Bounds along a uniform stretch of BeH₃⁵⁺ (regular tetrahedron)

Two electrons move in the continuum around fixed nuclei: Be, H(1), H(2) and H(3) form a regular tetrahedron of edge R. In atomic units Ĥ = h₁ + h₂ + 1/r₁₂ + 15/R, with h = −∇²/2 − 4/r_Be − 1/r_H(1) − 1/r_H(2) − 1/r_H(3), and the last term of Ĥ is the Coulomb energy among the centres. The point group is C3v, with Be at (0, 0, 0.35)R, H(1) at (0.58, 0, −0.47)R, H(2) at (−0.29, 0.50, −0.47)R and H(3) at (−0.29, −0.50, −0.47)R. Enclose the lowest singlet and triplet at R = 0.8, 1.25 and 2.5, and the two-electron levels between those sizes.

Bounds are rounded outwards (lower ones down, upper ones up), with a²L rounded down and the tangents' coefficients up. Gaps come from the printed numbers.

Certified lower bounds on the lowest few levels of h are:

R | 1a₁ | 2a₁ | 1e | 3a₁
0.8 | −11.847 | −6.153 | −5.057 | −4.056
1.25 | −10.424 | −5.294 | −4.344 | −3.591
2.5 | −9.203 | −3.625 | −3.225 | −2.961

The electrons' repulsion is positive, so filling those levels gives a lower bound, called bare. Bazley's bound restores part of the repulsion, by the Cauchy–Schwarz inequality 1/r₁₂ ≥ (Q r₁₂ Q)⁻¹ on a set Q of orbital pairs. Correlated Gaussians give the upper bound. If that lies below Bazley's bound ρ on the next level of the same symmetry (or a later one, if several are treated together), their residual, weighted by the inverse kinetic energy, gives a third lower bound (Temple and Lehmann). The lowest singlet has no node and so is totally symmetric, while for other spins the lower bounds are taken over every symmetry and Gaussians are tried in the likeliest. The leading configurations' weights are uncertified. These first tables omit the Coulomb energy among the centres, and give in brackets the gap to the upper bound as a share of the trial function's mean electron repulsion W.

R | lowest singlet found | W | bare | Bazley | ρ | best enclosure
0.8 | ¹A₁ (1a₁)² 98% | 2.175 | −23.694 | −21.541 (7.9%) | −16.61 | [−21.3691989, −21.3691594] (0.0018%)
1.25 | ¹A₁ (1a₁)² 98% | 2.164 | −20.848 | −18.735 (9.8%) | −14.698 | [−18.5237422, −18.5237153] (0.0012%)
2.5 | ¹A₁ (1a₁)² 98% | 2.189 | −18.406 | −16.283 (10%) | −12.126 | [−16.05974074, −16.05973204] (0.00040%)

R | lowest triplet found | W | bare | Bazley | ρ | best enclosure
0.8 | ³A₁ 1a₁ 2a₁ 99% | 1.073 | −18.000 | −16.910 (1.6%) | −15.028 | [−16.892690, −16.892319] (0.035%)
1.25 | ³A₁ 1a₁ 2a₁ 99% | 0.862 | −15.718 | −14.839 (1.7%) | −13.186 | [−14.824319, −14.824073] (0.029%)
2.5 | ³A₁ 1a₁ 2a₁ 94%, 1a₁ 4a₁ 5% | 0.604 | −12.828 | −12.168 (1.5%) | −11.392 | [−12.159806, −12.159182] (0.10%)

R | triplet − singlet with Bazley's bounds | with the best
0.8 | [4.4591594, 4.648681] | [4.4764694, 4.4768799]
1.25 | [3.6847153, 3.910927] | [3.6993963, 3.6996692]
2.5 | [3.89173204, 4.123818] | [3.89992604, 3.90055874]

Scaling lengths by R turns R²Ĥ into a kinetic energy plus R times a fixed potential, so for the total energy R²E is concave. At each size a, adding the centres' unrounded energy gives totals L ≤ E ≤ U. Chords of a²L bound R²E from below, and the trial function, of kinetic energy T, gives the tangent a²T + a(U − T)R from above. U is raised by 0.0001, which covers the rounding of T for R ≥ a/2.

a | singlet [L, U] | T | a²L | tangent | halfway to the next size
0.8 | [−2.6192, −2.6190] | 13.6012 | −1.6763 | 8.7048 − 12.9761R | E(1.025) ∈ [−5.7, −4.3]
1.25 | [−6.5238, −6.5236] | 13.4816 | −10.1935 | 21.0650 − 25.0065R | E(1.875) ∈ [−10.4, −7.3]
2.5 | [−10.0598, −10.0596] | 13.6427 | −62.8738 | 85.2669 − 59.2557R | —

a | triplet [L, U] | T | a²L | tangent | halfway to the next size
0.8 | [1.8573, 1.8578] | 12.0928 | 1.1886 | 7.7394 − 8.1880R | E(1.025) ∈ [−1.54, −0.65]
1.25 | [−2.8244, −2.8239] | 10.4030 | −4.4132 | 16.2547 − 16.5336R | E(1.875) ∈ [−6.2, −4.2]
2.5 | [−6.1599, −6.1590] | 9.0075 | −38.4994 | 56.2969 − 37.9162R | —